Critical couplings of the finite-range well r²(1 − r³) in four dimensions, from Birman–Schwinger traces

In the continuum in four dimensions, H = −∇² − g v(r) (ħ = 1, mass ½), with v(r) = r²(1 − r³) for r < 1 and v = 0 beyond. Bound states with ℓ = 0 appear at couplings g₁ < g₂ < …. Bound the first two from the sums Tₙ = Σⱼ gⱼ⁻ⁿ, then repeat for ℓ = 1 and for ℓ = 2.

Bounds are rounded outwards (lower ones down, upper ones up). Percentages come from the printed numbers.

At zero energy the radial function is f, with f″ + 3f′/r = −g v f and f(0) = 1. It joins 1/r² at r = 1 when the Jost function D(g) = f(1) + f′(1)/2 vanishes. In f = Σ(−g)ⁿfₙ, with f₀ = 1, the step from v fₙ to fₙ₊₁ turns r^p into r^(p+2)/((p + 2)(p + 4)). With D = Σ(−g)ⁿdₙ, so that dₙ₊₁ = ∫₀¹ r v fₙ dr/2:

v f₀ = r² − r⁵
f₁ = r⁴/24 − r⁷/63
d₁ = 1/8 − 1/14 = 3/56 ≈ 0.05357143
v f₁ = r⁶/24 − 29r⁹/504 + r¹²/63
f₂ = r⁸/1920 − 29r¹¹/72072 + r¹⁴/14112
d₂ = 1/384 − 29/11088 + 1/1764 = 115/206976 ≈ 0.0005556200
d₃ ≈ 2.386056×10⁻⁶, d₄ ≈ 5.575818×10⁻⁹, d₅ ≈ 8.180520×10⁻¹²

Decimals are shown rounded, and later steps use unrounded values. D is the determinant Π(1 − g/gⱼ) of a positive kernel, so T₁ = d₁, T₂ = d₁T₁ − 2d₂, and so on by Newton's identities:

T₂ = 9/3136 − 115/103488 = 13/7392 ≈ 0.0017586580
T₃ = 13/137984 − 115/3863552 + 242681/33902668800 = 563/7862400 ≈ 0.000071606634
T₄ ≈ 3.8360697×10⁻⁶ − 9.7714552×10⁻⁷ + 1.2782443×10⁻⁷ − 2.2303273×10⁻⁸ ≈ 2.9644453×10⁻⁶
T₅ ≈ 1.2296195×10⁻⁷

Positivity means Tₙ^(−1/n) < g₁ < Tₙ₋₁/Tₙ. By Bonferroni's inequalities, the first zero of D cut off at order n is a lower bound for odd n and an upper one for even n. A validated node count gives 24.1018064 < g₁ < 24.1018065, and brackets give each printed bound's relative error, from the middle of that interval.

n | Tₙ^(−1/n) | Tₙ₋₁/Tₙ | zero at order n
1 | 18.6 (23%) | none | 18.6 (23%)
2 | 23.84 (1.1%) | 30.5 (27%) | 25.4 (5.4%)
3 | 24.081 (0.086%) | 24.56 (1.9%) | 24.043 (0.24%)
4 | 24.0998 (0.0083%) | 24.156 (0.22%) | 24.1040 (0.0091%)
5 | 24.10159 (0.00090%) | 24.1087 (0.029%) | 24.101754 (0.00022%)

Four traces also define a 2×2 Ritz problem, (T₁ − gT₂)(T₃ − gT₄) = (T₂ − gT₃)², or g² − 382.5893g + 8648.254 = 0. Its roots G₁ ≈ 24.126 and G₂ ≈ 358.46 give g₁ ≤ 24.126, 2.2 times closer than T₃/T₄, and g₂ ≤ 359. Taking G₂⁻⁴ ≈ 6.06×10⁻¹¹ out of T₄ raises that trace's bound from 24.09983 to g₁ ≥ 24.09996, which removes 6.6% of its error. Taking G₁⁻² ≈ 0.0017180 out of T₂ gives g₂ ≥ 156, which is 13% below the node count's g₂ ≈ 180.23.

For ℓ = 1, the divisor is (p + 2)(p + 6) and D = f(1) + f′(1)/4:
v f₀ = r² − r⁵
f₁ = r⁴/32 − r⁷/77
d₁ = 1/16 − 1/28 = 3/112 ≈ 0.02678571
v f₁ = r⁶/32 − 109r⁹/2464 + r¹²/77
f₂ = r⁸/3072 − 109r¹¹/406560 + r¹⁴/19404
d₂ = 1/1024 − 109/108416 + 1/4312 = 1233/6071296 ≈ 0.0002030868
d₃ ≈ 7.138595×10⁻⁷, d₄ ≈ 1.441047×10⁻⁹
T₂ = 9/12544 − 1233/3035648 = 135/433664 ≈ 0.0003113009
T₃ = 405/48570368 − 3699/679985152 + 982963/458989977600 = 1073/212889600 ≈ 5.040171×10⁻⁶
T₄ ≈ 1.3500458×10⁻⁷ − 6.322110×10⁻⁸ + 1.912124×10⁻⁸ − 5.76419×10⁻⁹ ≈ 8.514053×10⁻⁸
Then g² − 646.2674g + 34601.59 = 0, so 58.543 ≤ g₁ ≤ 58.92 and, from T₂, 207 ≤ g₂ ≤ 588.

For ℓ = 2, the divisor is (p + 2)(p + 8) and D = f(1) + f′(1)/6:
v f₀ = r² − r⁵
f₁ = r⁴/40 − r⁷/91
d₁ = 1/24 − 1/42 = 1/56 ≈ 0.01785714
v f₁ = r⁶/40 − 131r⁹/3640 + r¹²/91
f₂ = r⁸/4480 − 131r¹¹/680680 + r¹⁴/25480
d₂ = 1/1920 − 131/240240 + 1/7644 = 477/4484480 ≈ 0.0001063668
d₃ ≈ 3.155556×10⁻⁷, d₄ ≈ 5.593659×10⁻¹⁰
T₂ = 1/3136 − 477/2242240 = 17/160160 ≈ 0.0001061439
T₃ = 17/8968960 − 477/251130880 + 60623/64038374400 = 1/1060800 ≈ 9.426848×10⁻⁷
T₄ ≈ 1.68336565×10⁻⁸ − 1.12901874×10⁻⁸ + 5.6349212×10⁻⁹ − 2.2374635×10⁻⁹ ≈ 8.940927×10⁻⁹
Then g² − 987.2341g + 92217.14 = 0, so 102.84 ≤ g₁ ≤ 104.5 and, from T₂, 262 ≤ g₂ ≤ 883.

In these two cases node counts give g₁ ≈ 58.585 and 103.07, and g₂ ≈ 254.17 and 337.58, so g₂/g₁ goes from 7.48 to 4.34 and 3.28. Bargmann's 1/T₁ now falls short of g₁ by 36% and 46%, and T₂^(−1/2) by 3.3% and 5.8%. Since 104.5 < 156, the first ℓ = 2 level binds before the second ℓ = 0 level.